Bound states of a tree with nine attractive vertices and three leads

The wires are BC, BE, EF, FG, HK of length 1; FH, GJ of length 2; AB, CD, GI, IL of length 3. Half-infinite leads start at C, I and K. A continuous ψ has the energy ∫ψ′² + Σαψ(vertex)², with α = −3/2 at E, F, I and K; α = −1 at A, B, C and H; α = −1/2 at L; α = 0 at D, G and J. Count the levels λ = −κ² below the continuum, and bound them.

Bounds on λ and κ are rounded outwards (lower ones down, upper ones up), and for the supersolution κ coth κℓ is rounded down and κ/sinh κℓ up. Percentages and factors come from the printed bounds, and are rounded up.

For given vertex values, named after the vertices, the least energy is approached with ψ linear on the wires and nearly constant on the leads:

−2A²/3 + 4B²/3 + C²/3 + D²/3 + E²/2 + F² + 11G²/6 + H²/2 − 5I²/6 + J²/2 − K²/2 − L²/6 − 2AB/3 − 2BC − 2BE − 2CD/3 − 2EF − 2FG − FH − 2GI/3 − GJ − 2HK − 2IL/3
= −(2/3)(A + B/2)² + (1/3)(D − C)² + (1/2)(J − G)² − (1/2)(K + 2H)² + (5/2)(H − F/5)² − (1/6)(L + 2I)² − (1/6)(I + 2G)² + 2(G − F/2)² + (2/5)(F − 5E/2)² − 2(E + B/2)² + 2(B − C/2)² − (1/2)C².

With six negative squares, there are exactly six negative levels.

Cutting every wire at its midpoint lowers all levels, and forcing ψ = 0 at a vertex's neighbours raises the lowest. Either way, each attractive vertex is left at the centre of a star, whose κ solves one equation.

vertex | cut star | pinned star
A | κ[tanh(3κ/2)] = 1, κ ≤ 1.082 | κ[coth(3κ)] = 1, κ ≥ 0.994
B | κ[2 tanh(κ/2) + tanh(3κ/2)] = 1, κ ≤ 0.693 | unbound: Σ1/ℓ = 7/3 ≥ 1
C | κ[1 + tanh(κ/2) + tanh(3κ/2)] = 1, κ ≤ 0.524 | unbound: Σ1/ℓ = 4/3 ≥ 1
E | κ[2 tanh(κ/2)] = 3/2, κ ≤ 1.307 | unbound: Σ1/ℓ = 2 ≥ 3/2
F | κ[2 tanh(κ/2) + tanh(κ)] = 3/2, κ ≤ 0.935 | unbound: Σ1/ℓ = 5/2 ≥ 3/2
H | κ[tanh(κ/2) + tanh(κ)] = 1, κ ≤ 0.888 | unbound: Σ1/ℓ = 3/2 ≥ 1
I | κ[1 + 2 tanh(3κ/2)] = 3/2, κ ≤ 0.613 | κ[1 + 2 coth(3κ)] = 3/2, κ ≥ 0.458
K | κ[1 + tanh(κ/2)] = 3/2, κ ≤ 1.021 | κ[1 + coth(κ)] = 3/2, κ ≥ 0.437
L | κ[tanh(3κ/2)] = 1/2, κ ≤ 0.661 | κ[coth(3κ)] = 1/2, κ ≥ 0.429

So −1.71 ≤ λ₁ ≤ −0.988.

For given vertex values, the least energy plus κ²∫ψ² is a quadratic form. Its matrix Q has the diagonal α + κ×(leads) + Σκ coth κℓ and the off-diagonals −κ/sinh κℓ. At κ = 1.01, (κ coth κℓ, κ/sinh κℓ) is (1.318, 0.849) for ℓ = 1; (1.046, 0.273) for ℓ = 2; (1.014, 0.098) for ℓ = 3. Rounded down and applied to (50, 6, 3, 1, 9, 5, 2, 5, 1, 1, 6, 1), Q gives

A: 0.014×50 − 0.098×6 = 0.112
B: 2.650×6 − 0.098×50 − 0.849×(3 + 9) = 0.812
C: 2.342×3 − 0.849×6 − 0.098×1 = 1.834
D: 1.014×1 − 0.098×3 = 0.72
E: 1.136×9 − 0.849×(6 + 5) = 0.885
F: 2.182×5 − 0.849×(9 + 2) − 0.273×5 = 0.206
G: 3.378×2 − 0.849×5 − 0.098×1 − 0.273×1 = 2.14
H: 1.364×5 − 0.273×5 − 0.849×6 = 0.361
I: 1.538×1 − 0.098×(2 + 1) = 1.244
J: 1.046×1 − 0.273×2 = 0.5
K: 0.828×6 − 0.849×5 = 0.723
L: 0.514×1 − 0.098×1 = 0.416

Such a positive vector with no negative row (a supersolution) makes Q positive semidefinite, so λ₁ ≥ −1.0201. In general Q has one negative pivot for each level below −κ². Take the pivots from A to L.

At κ = 1.003 they are 0.0079, 1.39, 1.81, 1.00, 0.460, 0.597, 2.15, 1.16, 1.51, 1.00, 0.192, 0.501, and at 1.002 the negative one is F's −0.093, so −1.0061 ≤ λ₁ ≤ −1.0040.
At κ = 0.921 they are −0.072, 2.65, 1.83, 0.921, 0.705, 0.927, 2.35, 1.11, 1.27, 0.929, 0.0012, 0.417, and at 0.92 the negative ones are A's −0.073 and K's −0.0025, so −0.8483 ≤ λ₂ ≤ −0.8464.
At κ = 0.801 they are −0.186, 2.34, 1.47, 0.800, 0.481, 0.093, −5.87, 1.68, 0.929, 0.867, 0.0084, 0.286, and at 0.8 the negative ones are A's −0.19, G's −6.9 and K's −0.0013, so −0.6417 ≤ λ₃ ≤ −0.6400.
At κ = 0.594 they are −0.371, 1.97, 0.886, 0.581, 0.030, −28.4, 2.49, 0.836, 0.334, 0.648, −0.856, 0.0013, and at 0.593 the negative ones are A's −0.37, F's −32, K's −0.86 and L's −0.00098, so −0.3529 ≤ λ₄ ≤ −0.3516.
At κ = 0.272 they are −0.596, 1.60, 0.092, −0.565, 2.81, 0.750, 0.677, −0.309, −0.304, 0.953, 1.56, 0.0036, and at 0.271 the negative ones are A's −0.60, D's −0.59, H's −0.34, I's −0.32 and L's −0.0023, so −0.07399 ≤ λ₅ ≤ −0.07344.
At κ = 0.127 they are −0.651, 1.52, −0.171, 0.967, 0.756, −0.293, 5.26, 0.812, −0.708, 0.437, −1.65, 0.00050, and at 0.126 the negative ones are A's −0.65, C's −0.17, F's −0.30, I's −0.71, K's −1.7 and L's −2.8×10⁻⁵, so −0.01613 ≤ λ₆ ≤ −0.01587.

Against those upper bounds, κ² of the deepest cut stars overstates the binding energies by at most 71%, 39%, 63%, a factor of 2.5, a factor of 11 and a factor of 31, and the supersolution, with κ set just above the numerical ground state's, overstates the first by at most 1.7%.

With R the inverse of the zero-energy form's matrix, changing one α by −1/Rᵥᵥ makes that form singular, and a level passes through zero.

vertex | α | Rᵥᵥ | the count becomes
A | −1 | −3/2 | 5 for α ≥ −1/3
B | −1 | 0 | 6 for every α
C | −1 | −2 | 5 for α ≥ −1/2
D | 0 | 1 | 7 for α < −1
E | −3/2 | −1/2 | 5 for α ≥ 1/2
F | −3/2 | −5/8 | 5 for α ≥ 1/10 ≈ 0.100
G | 0 | 11/32 | 7 for α < −32/11 ≈ −2.91
H | −1 | 3/8 | 7 for α < −11/3
I | −3/2 | −37/8 | 5 for α ≥ −95/74 ≈ −1.28
J | 0 | 75/32 | 7 for α < −32/75 ≈ −0.427
K | −3/2 | −1/2 | 5 for α ≥ 1/2
L | −1/2 | −49/2 | 5 for α ≥ −45/98 ≈ −0.459